A massless particle in the log-cosh potential in two dimensions: local-energy bounds for a nonlocal operator

In the continuum in two dimensions (ħ = c = 1), H = |p| + V(r), where |p| = √(−∇²) and V = 3 ln(cosh(r)). Bound the lowest level E for m = 0, |m| = 1 and |m| = 3. Gaps are relative to the kinetic energy.

Bounds are rounded outwards (lower ones down, upper ones up). Gaps come from the printed numbers.

Dividing out r^|m| turns each sector into the radial problem in D = 2 + 2|m| dimensions. The kernel of |p| is negative off the diagonal, so Barta's inequality survives: E ≥ inf L, with L = V + (|p|ψ)/ψ, for any positive ψ. Take ψ = z^h Q(z), with z = a²/(a² + r²), h = (D + 1)/2 and a polynomial Q. Since z^h is the Poisson kernel, |p| acts on it by a derivative in a, and further derivatives give |p|z^(h+j) = z^h Tⱼ(z)/a, with T₀ = 2hz − 1 and Tⱼ₊₁ = Tⱼ + [Tⱼ/2 − (1 − z)(hTⱼ + zTⱼ′)]/(h + j). For each number of terms, a is chosen anew and linear programs choose Q, which is rounded to integers, and interval arithmetic proves each infimum. The tables show L at a few radii, the Ritz upper bound from the same functions, and the gap between the two bounds.

For m = 0, D = 2, and the recursion starts with T₀ = −1 + 3z, T₁ = −1/3 − 2z + 5z², T₂ = −1/5 − 3z/5 − 3z² + 7z³ and T₃ = −1/7 − 12z/35 − 6z²/7 − 4z³ + 9z⁴.
- a = 1 and Q = 1 give L = V + (−1 + 3z) ≥ 1.69, tightest at r ≈ 0.73. This ψ has ⟨|p|⟩ = 1 and ⟨V⟩ ≈ 1.0518.
- a = 1.5 and Q = 1 + 783z give L = V + (−524 − 3126z + 7830z²)/(3Q) ≥ 1.77, tightest at r ≈ 0.33.
- a = 1.2 and Q = 1 + 591z − 270z² give L = V + (−240 − 1695z + 6275z² − 3150z³)/(2Q) ≥ 1.847, tightest at r ≈ 0 and 0.72.
- a = 2 and Q = 1 + 600z − 2142z² + 4460z³ give L = V + (−14341 − 50433z + 196110z² − 1149190z³ + 1404900z⁴)/(70Q) ≥ 1.8938, tightest at r ≈ 0.53.
- a = 2 and Q = 1 + 154z − 251z² + 763z³ + 1670z⁴ − 512z⁵ give L ≥ 1.89486, tightest at r ≈ 0 and 0.86.
terms | L(0.12) | L(0.4) | L(0.8) | L(1.5) | L(4) | lower | upper | gap | lower bound's time
1 | 1.98 | 1.82 | 1.70 | 2.49 | 9.10 | 1.69 | 2.052 | 30% | 10 ms
2 | 1.78 | 1.77 | 1.85 | 2.46 | 7.22 | 1.77 | 1.910 | 12% | 0.2 s
3 | 1.850 | 1.858 | 1.850 | 2.217 | 6.388 | 1.847 | 1.8976 | 4.2% | 0.3 s
4 | 1.8942 | 1.8939 | 1.8942 | 1.8942 | 5.187 | 1.8938 | 1.89523 | 0.12% | 0.3 s
6 | 1.89490 | 1.89508 | 1.89488 | 1.89630 | 2.838 | 1.89486 | 1.895197 | 0.028% | 0.5 s
With up to eight terms Ritz reaches 1.895197, which leaves a gap of 0.028% of the kinetic energy, itself about 1.21.

For |m| = 1, D = 4, and the recursion starts with T₀ = −1 + 5z, T₁ = −1/5 − 2z + 7z², T₂ = −3/35 − 3z/7 − 3z² + 9z³ and T₃ = −1/21 − 4z/21 − 2z²/3 − 4z³ + 11z⁴.
- a = 1.2 and Q = 1 give L = V + (−5 + 25z)/6 ≥ 2.91, tightest at r ≈ 0.90. This ψ has ⟨|p|⟩ = 5/3 and ⟨V⟩ ≈ 1.5799.
- a = 1.5 and Q = 1 + 2211z give L = V + (−4432 − 44170z + 154770z²)/(15Q) ≥ 2.99, tightest at r ≈ 0.88.
- a = 2 and Q = 17 − 66z + 80z² give L = V + (−373 + 6395z − 24570z² + 25200z³)/(70Q) ≥ 3.063, tightest at r ≈ 0 and 1.5.
- a = 2 and Q = 11 − 45z + 39z² + 87z³ give L = V + (−332 + 3910z − 17150z² + 105z³ + 33495z⁴)/(70Q) ≥ 3.0954, tightest at r ≈ 0.84.
- a = 2 and Q = 1 + 764z − 3900z² + 8385z³ + 665z⁴ − 1173z⁵ give L ≥ 3.10067, tightest at r ≈ 0.97.
terms | L(0.15) | L(0.5) | L(1) | L(2) | L(5) | lower | upper | gap | lower bound's time
1 | 3.30 | 3.08 | 2.93 | 4.24 | 12.31 | 2.91 | 3.247 | 17% | 10 ms
2 | 3.19 | 3.08 | 3.01 | 3.95 | 10.37 | 2.99 | 3.108 | 6.0% | 0.2 s
3 | 3.066 | 3.074 | 3.083 | 3.375 | 13.084 | 3.063 | 3.1092 | 2.4% | 0.3 s
4 | 3.1089 | 3.1007 | 3.0968 | 3.1015 | 12.657 | 3.0954 | 3.10177 | 0.33% | 0.3 s
6 | 3.10091 | 3.10146 | 3.10069 | 3.10122 | 9.777 | 3.10067 | 3.10171 | 0.053% | 0.4 s
With up to eight terms Ritz reaches 3.10171, which leaves a gap of 0.053% of the kinetic energy, itself about 1.96.

For |m| = 3, D = 8, and the recursion starts with T₀ = −1 + 9z, T₁ = −1/9 − 2z + 11z², T₂ = −1/33 − 3z/11 − 3z² + 13z³ and T₃ = −5/429 − 12z/143 − 6z²/13 − 4z³ + 15z⁴.
- a = 1.5 and Q = 1 give L = V + (−2 + 18z)/3 ≥ 4.76, tightest at r ≈ 1.1. This ψ has ⟨|p|⟩ = 8/3 and ⟨V⟩ ≈ 2.3963.
- a = 2 and Q = 3 − 21z + 43z² give L = V + (−65 + 1890z − 11880z² + 18447z³)/(66Q) ≥ 4.912, tightest at r ≈ 1.3.
- a = 2 and Q = 9 − 52z + 96z² − 30z³ give L = V + (−7441 + 207639z − 1089000z² + 1760616z³ − 579150z⁴)/(2574Q) ≥ 4.9302, tightest at r ≈ 1.1.
- a = 2 and Q = 1 + 4051z − 29215z² + 76940z³ − 59137z⁴ + 15552z⁵ give L ≥ 4.93587, tightest at r ≈ 0.59 and 1.2.
- With two terms the search removed under 15% of the error, so no bound is listed.
terms | L(0.25) | L(0.8) | L(1.5) | L(3) | L(8) | lower | upper | gap | lower bound's time
1 | 5.26 | 4.88 | 4.90 | 7.46 | 21.46 | 4.76 | 5.063 | 9.9% | 9 ms
3 | 5.070 | 4.966 | 4.920 | 5.167 | 21.99 | 4.912 | 4.9374 | 0.83% | 0.3 s
4 | 4.9425 | 4.9333 | 4.9352 | 6.750 | 22.00 | 4.9302 | 4.93731 | 0.23% | 0.4 s
6 | 4.93656 | 4.93600 | 4.93630 | 5.579 | 21.20 | 4.93587 | 4.936794 | 0.030% | 0.5 s
With up to eight terms Ritz reaches 4.936789, which leaves a gap of 0.030% of the kinetic energy, itself about 3.06.

The step from m = 0 to |m| = 1 is between 1.2054 and 1.2069.